Electrons at fillings 1/9, 2/7 and 1/2 of graphene's N = 1 Landau level, near a stronger dielectric

Spin-polarized electrons on the infinite plane are confined to graphene's N = 1 Landau level, with ν particles per flux quantum. Lengths are in magnetic lengths ℓ, and energies in e²/ℓ. A half-space with 3 times the host's permittivity begins at distance 1.5, which gives each unit charge an image −0.5. The pair potential is v(r) = 1/r − 0.5/√(r² + 9), with transform v̂(k) = 2π(1 − 0.5 exp(−3k))/k. The level's form factor is F = 1 − (1/4)x, with x = k². We bound ε, the least interaction energy per particle less the uniform mean field, in this projected model.

Bounds are rounded outwards: lower ones and their terms down, and upper ones (the trial states' energies) up. Gaps and percentages come from the printed numbers.

The guiding centres Rⱼ have a structure factor s = ⟨|Σⱼ exp(ik·Rⱼ)|²⟩/N ≥ 0, averaged over angles and without the mean density's peak. Write x = k² and [f] = ∫s f exp(−x/2) dx. A particle has on average aₘ = 2ν − 2(−1)ᵐ + [Lₘ] ≥ 0 partners of relative angular momentum m, with Laguerre's Lₘ(x). The statistics make aₘ = 0 for even m. With U = (1 − (1/4)x)² v̂/(4π), ε = ε₀ + [U]/2, where ε₀ = −½∫U exp(−x/2) dx = −0.35990, rounded down. Since s ≥ 0, any W ≤ U has [W] ≤ [U]. A certificate is a W whose moment the constraints bound from below. Interval arithmetic proves each inequality for all x > 0.

Those are the pair constraints. For three-fermion operators O, ⟨O†O + OO†⟩ ≥ 0 gives matrix conditions on the same unknowns. T2 is for a pair with odd m and a hole with angular momentum j about it, up to some m + j. Its diagonal is aₘ/4 + [ψ] ≥ 1, where ψ = 2(i!/(i + l)!) xˡ Lᵢ⁽ˡ⁾(x)² exp(−x/2), i = min(m, j) and l = |m − j|. T1 is for three particles, up to some total angular momentum, and starts with 3a₁ + a₃ ≥ 16 − 16/(3ν).

ν = 1/9.
W = 0.3564L₀ + 0.1842L₁ + 0.0946L₂ + 0.0369L₃ + 0.0144L₄ + 0.0053L₅ = 0.6918 − 0.5682x + 0.3447x²/2 − 0.1475x³/6 + 0.0409x⁴/24 − 0.0053x⁵/120 ≤ U

x | 0.5 | 1.1 | 2 | 4.9 | 7 | 12.9
U | 0.5089 | 0.2452 | 0.0878 | 0.0114 | 0.1063 | 0.6892
W | 0.4478 | 0.2450 | 0.0740 | 0.0112 | 0.0769 | 0.6846

So [W] = 0.478 − 1.3836ν + 0.1842a₁ + 0.0369a₃ + 0.0053a₅, and ε ≥ −0.35990 + 0.16213 = −0.19777.

ν = 2/7.
W = 0.2696L₀ + 0.1228L₁ + 0.0563L₂ + 0.0135L₃ + 0.003L₄ + 0.0005L₅ = 0.4657 − 0.2904x + 0.1198x²/2 − 0.0305x³/6 + 0.0055x⁴/24 − 0.0005x⁵/120 ≤ U

x | 0.5 | 1 | 2.2 | 4 | 7.8 | 10 | 15 | 20.1
U | 0.5089 | 0.2742 | 0.0679 | 0 | 0.1616 | 0.3557 | 0.9763 | 1.807
W | 0.3349 | 0.2303 | 0.0678 | −0.0084 | 0.1606 | 0.3434 | 0.8685 | 1.285

So [W] = 0.3842 − 0.9314ν + 0.1228a₁ + 0.0135a₃ + 0.0005a₅, and ε ≥ −0.35990 + 0.05904 = −0.30086.

ν = 1/2. Use T2 for m = 1 and j = 4, with ψ = (1/12)x³(4 − x)² exp(−x/2). The optimum with pair constraints alone violates it, with a₁/4 + [ψ] = 0.577.
W = 0.3276L₀ + 0.1916L₁ + 0.0787L₂ + 0.0601L₃ + 0.0209L₄ − 0.0024L₆ + 0.0452ψ = 0.6765 − 0.5985x + 0.3484x²/2 − 0.0957x³/6 − 0.0151x⁴/24 + 0.0144x⁵/120 − 0.0024x⁶/720 + 0.0452ψ ≤ U

x | 0.5 | 1 | 2.4 | 5 | 7 | 10 | 18.9
U | 0.5089 | 0.2742 | 0.0514 | 0.0140 | 0.1063 | 0.3557 | 1.596
W | 0.4233 | 0.2563 | 0.0512 | 0.0136 | 0.0171 | −0.5498 | 1.534

So [W] ≥ 0.03543 + 0.0452(a₁/4 + [ψ] − 1) + 0.0601(3a₁ + a₃ − 16/3), and ε ≥ −0.35990 + 0.01771 = −0.34219.

Upper bounds come from Hartree–Fock states. Uniform occupation gives νε₀, and each density wave adds its direct energy less its exchange. Each crystal starts as named and is iterated towards self-consistency, which changes its pattern where marked.

State | ν = 1/9 | ν = 2/7 | ν = 1/2
uniform occupation | −0.0399 | −0.1028 | −0.1799
stripes | −0.1516 (period 6.1) | −0.2371 (period 4.4) | −0.2847 (period 4)
triangular Wigner crystal | −0.1801 | −0.2694 | −0.2941
triangular crystal of 2-particle bubbles | −0.1713 (relaxed to a honeycomb) | −0.2098 | −0.2849
triangular crystal of 3-particle bubbles | – | −0.1515 | −0.2673

Optimized lower bounds follow, first from the pair constraints up to a given m, and last with one group of them left out.

Constraints | ν = 1/9 | ν = 2/7 | ν = 1/2 | Time
s ≥ 0 alone | −0.3599 | −0.3599 | −0.3599 | –
m ≤ 1 | −0.3035 | −0.3408 | −0.3599 | 0.04 s
m ≤ 3 | −0.2175 | −0.3020 | −0.3599 | 0.04 s
m ≤ 5 | −0.1976 | −0.3005 | −0.3599 | 0.06 s
m ≤ 7 | −0.1899 | −0.2999 | −0.3555 | 0.06 s
m ≤ 11 | −0.1852 | −0.2996 | −0.3553 | 0.09 s
m ≤ 15 | −0.1846 | −0.2994 | −0.3553 | 0.1 s
m ≤ 19 | −0.1846 | −0.2993 | −0.3553 | 0.1 s
pairs and T1 to 15 | −0.1846 | −0.2993 | −0.3367 | 0.2 s
pairs and T2 to 4 | −0.1846 | −0.2993 | −0.3535 | 0.2 s
pairs and T2 to 10 | −0.1846 | −0.2936 | −0.3317 | 0.3 s
pairs and T1 to 15 and T2 to 16 | −0.1845 | −0.2913 | −0.3302 | 1.1 s
m ≤ 19 without the statistics' zeros | −0.1846 | −0.3001 | −0.3581 | –
m ≤ 19 without aₘ ≥ 0 | −0.3520 | −0.3536 | −0.3555 | –

With gaps relative to the best trial state's gain over uniform occupation:
At ν = 1/9, −0.1845 ≤ ε ≤ −0.1801 (3.1%); T1 and T2 close 2.2% of the gap that pairs leave.
At ν = 2/7, −0.2913 ≤ ε ≤ −0.2694 (13%); T1 and T2 close 27% of the gap that pairs leave.
At ν = 1/2, −0.3302 ≤ ε ≤ −0.2941 (32%); T1 and T2 close 41% of the gap that pairs leave.

The first amplitudes at the relaxations' optima are uncertified, and 0 means under 0.0005.

m | 1 | 3 | 5 | 7
pseudopotential Vₘ | 0.370 | 0.191 | 0.135 | 0.109
ν = 1/9: aₘ with pair constraints | 0 | 0 | 0 | 0
with T1 and T2 | 0 | 0 | 0 | 0
in the best trial state | 0 | 0.0007 | 0.01 | 0.06
ν = 2/7: aₘ with pair constraints | 0 | 0 | 2.73 | 3.58
with T1 and T2 | 0 | 0.54 | 2.55 | 1.19
in the best trial state | 0.13 | 0.90 | 1.81 | 1.74
ν = 1/2: aₘ with pair constraints | 0.17 | 4.62 | 1.64 | 0
with T1 and T2 | 0.71 | 3.20 | 2.04 | 1.27
in the best trial state | 1.17 | 2.58 | 1.99 | 1.50